Ground state of 5 particles with the Coulomb repulsion 1/r on a sphere under gravity

5 identical classical particles lie on the sphere ρ² + z² = 1, each with the energy U = 5(1 + z) (ρ is the distance from the z axis). Each of the 10 pairs adds v = 1/r, with r the straight-line distance. Enclose the lowest energy E₀ over all configurations.

Bounds, including the cost of any other n, are rounded outwards (lower ones down, upper ones up). Gaps come from the printed bounds.

The tangent in r² at r = 1.58 gives v ≥ 0.94936 − 0.12677r² (rounded outwards). All points lie in a ball of squared radius 1, so Σ_pairs r² ≤ 25, while U ≥ 0, and E₀ ≥ 6.3.

The best of 600 numerical descents (point group C4v), with its particles grouped by place on the meridian, and with distances and energies from the unrounded positions:
particles | ρ | z | azimuths φ (°) | nearest r | ΣU | Σv within
4 | 0.672 | −0.74 | 0 90 180 270 | 0.721 | 5.19628 | 5.69366
1 | 0 | −1 | – | 0.721 | 0 | 0
Pairs between rows add 5.54899. The total, verified and rounded up, gives E₀ ≤ 16.43893.

Let K(x, x′) = Σ_m K_m(s, s′) cos m(φ − φ′), s being the place on the meridian. If each K_m is a positive semidefinite form in a few functions of s, then Σ_ij K, with i = j included, is a sum of squares. Subtracting it and sharing the one-body terms among the pairs gives E₀ ≥ 10 min [v − 2K(x, x′) + W(x) + W(x′)] with W = [U − K(x, x)]/4. With functions adapted to the trial configuration above, a semidefinite program picks K at sampled positions, and the minimum is then bounded rigorously on small cells that cover all positions. Its dual, the relaxed optimum, is a pair distribution that no configuration need have. The table gives its (uncertified) particle count and mean z in zones cut midway between the rows above, omitting zones with under 0.01 and merging neighbours whose means nearly coincide. Gaps are relative to 5a|v′(a)| = 6.93, with a = 0.721 the median nearest distance.
functions for m = 0, 1, … | relaxed optimum | lower bound | gap | seconds
3 1 | 5 at −0.81 | 15.533 | 13% | 6.0
4 2 | 5 at −0.81 | 15.533 | 13% | 6.2
5 3 2 1 | 4.6 at −0.78, 0.4 at −1 | 16.3602 | 1.1% | 5.9
7 5 4 3 1 | 4.21 at −0.76, 0.79 at −1 | 16.4261 | 0.19% | 7.1
10 7 6 5 4 3 2 1 | 4 at −0.74, 1 at −1 | 16.43725 | 0.024% | 6.7

A harmonic costs nothing on a thin ring where its own sum vanishes. On the trial's largest row, the unrounded angles give Σ_ij cos m(φ − φ′) = 0, 0, 0, 16, 0, 0, 0 for m = 1 to 7. Most of the best kernel's gap of 0.00168 is lost in passing from sampled positions to whole cells.

The number n of particles with z > cos(7π/8) ≈ −0.924 is 4 in the trial and 4 in the best kernel's relaxed optimum. Once n is fixed, pairs with two, one or no particles there can have separate minima. For n = 4 a new kernel gives 6 × 1.6366178 + 4 × 1.65456368 ≥ 16.43796. One more kernel is made for n = 0 to 3 together and one for n = 5 (28 s in all), and each n takes the best bound from any kernel, the earlier ones included:
n | E, at least
0 to 1 | 16.78398
2 | 16.70260
3 | 16.57649
4 | 16.43796
5 | 16.46676
Every ground state thus has n = 4, and any other n costs at least 0.027 more. In all, 16.43796 ≤ E₀ ≤ 16.43893, a gap of 0.014% against the tangent's 146%.